Casimir inequalities for the spin-½ Heisenberg asymmetric sawtooth chain

Each cell n ∈ ℤ has spins aₙ and bₙ of length ½ (ħ = 1), and

H = Σₙ [4 aₙ·bₙ + 2 bₙ·aₙ₊₁ + aₙ·aₙ₊₁].

Bound the ground-state energy per cell, e, in exact rationals by adding angular momenta.

Bounds and percentage ranges are rounded outwards (lower ends down, upper ends up). The gap and percentages come from the printed bounds.

Averaged over n, let x = ⟨aₙ·bₙ⟩, y = ⟨bₙ·aₙ₊₁⟩ and z = ⟨aₙ·aₙ₊₁⟩, so that e = 4x + 2y + z. A block here is two groups of spins, with one coupling inside each and one between them. The pairs in a group of total length A add up to [A(A + 1) − Σs(s + 1)]/2, and groups of lengths A ≥ B have a scalar product in [−B(A + 1), AB]. A block's lowest level is a linear inequality on the means, and a linear program combines these.

Single bonds give x ≥ −3/4, y ≥ −3/4 and z ≥ −3/4, so e ≥ −3 − 3/2 − 3/4 = −21/4 = −5.25.

Blocks of three spins:
- b₁·(a₁ + a₂) ≥ −½×(1 + 1), so x + y ≥ −1 (the last optimum had −3/2).
- (a₁ + b₁ + a₂)² ≥ 3/4 (spin ½ or more) puts its three pairs' sum at or above (3/4 − 3×3/4)/2, so x + y + z ≥ −3/4 (was −9/4).
Then e = 2x + (x + y) + (x + y + z) ≥ −3/2 − 1 − 3/4 = −13/4 = −3.25. An optimal point is x = −3/4, y = −1/4, z = 1/4. Such blocks of four, five or six gain nothing in x, y and z alone.

All two-group blocks of up to six among seven consecutive spins (ordered a₁, b₁, a₂, …), with 12 unknowns, stay at −13/4.

From above, take products of blocks in which two groups at full length are coupled to their least total spin. The projection theorem gives the moments, and a bond between blocks has their product. Periods of 1, 2, 3 and 4 cells were searched.
- Single spins, repeated every cell: point a₁ up and b₁ down. Then x = −1/4, y = −1/4 and z = 1/4, so e ≤ −5/4 = −1.25.
- Pairs, repeated every cell: couple a₁ with b₁ to a singlet, so that ⟨a₁·b₁⟩ = −3/4. Then x = −3/4, y = 0 and z = 0, so e ≤ −3.
- Up to five spins: nothing lower was found.

Numerically, weighted clusters of 13 spins certify e ≥ −3.02963 (3 s for the best cluster tried), and a matrix-product state of bond dimension 32 certifies e ≤ −3.02961 (0.3 s). The gap between the rational bounds −13/4 and −3 is 0.250, about 8.3% of |e| ≈ 3.02961. By the numerical bounds, the rational lower bound's own error is 88 to 89% of that gap.

The matrix-product state has x = −0.7404, y = −0.0623 and z = 0.0565 (uncertified). Its excess over −13/4 is the sum of each inequality's slack times its multiplier:

inequality | slack | multiplier | product
x ≥ −3/4 | 0.0096 | 2 | 0.0192
x + y ≥ −1 | 0.1973 | 1 | 0.1973
x + y + z ≥ −3/4 | 0.0038 | 1 | 0.0038

These products, from the rounded means, add up to 0.2203.

With coupling J on the z bonds, e = 4x + 2y + Jz. Other blocks then matter too:
- a₁·(b₁ + a₂) ≥ −½×(1 + 1), so x + z ≥ −1.
- a₂·(a₁ + b₂ + a₃) ≥ −½×(3/2 + 1), so x + 2z ≥ −5/4.
- a₂·(a₁ + a₃) ≥ −½×(1 + 1), so z ≥ −1/2.

J | optimal x, y, z | e ≥
0 to 2 | −3/4, −1/4, 1/4 | −7/2 + (1/4)J
2 to 6 | −3/4, 1/4, −1/4 | −5/2 − (1/4)J
6 to 16 | −1/4, 0, −1/2 | −1 − (1/2)J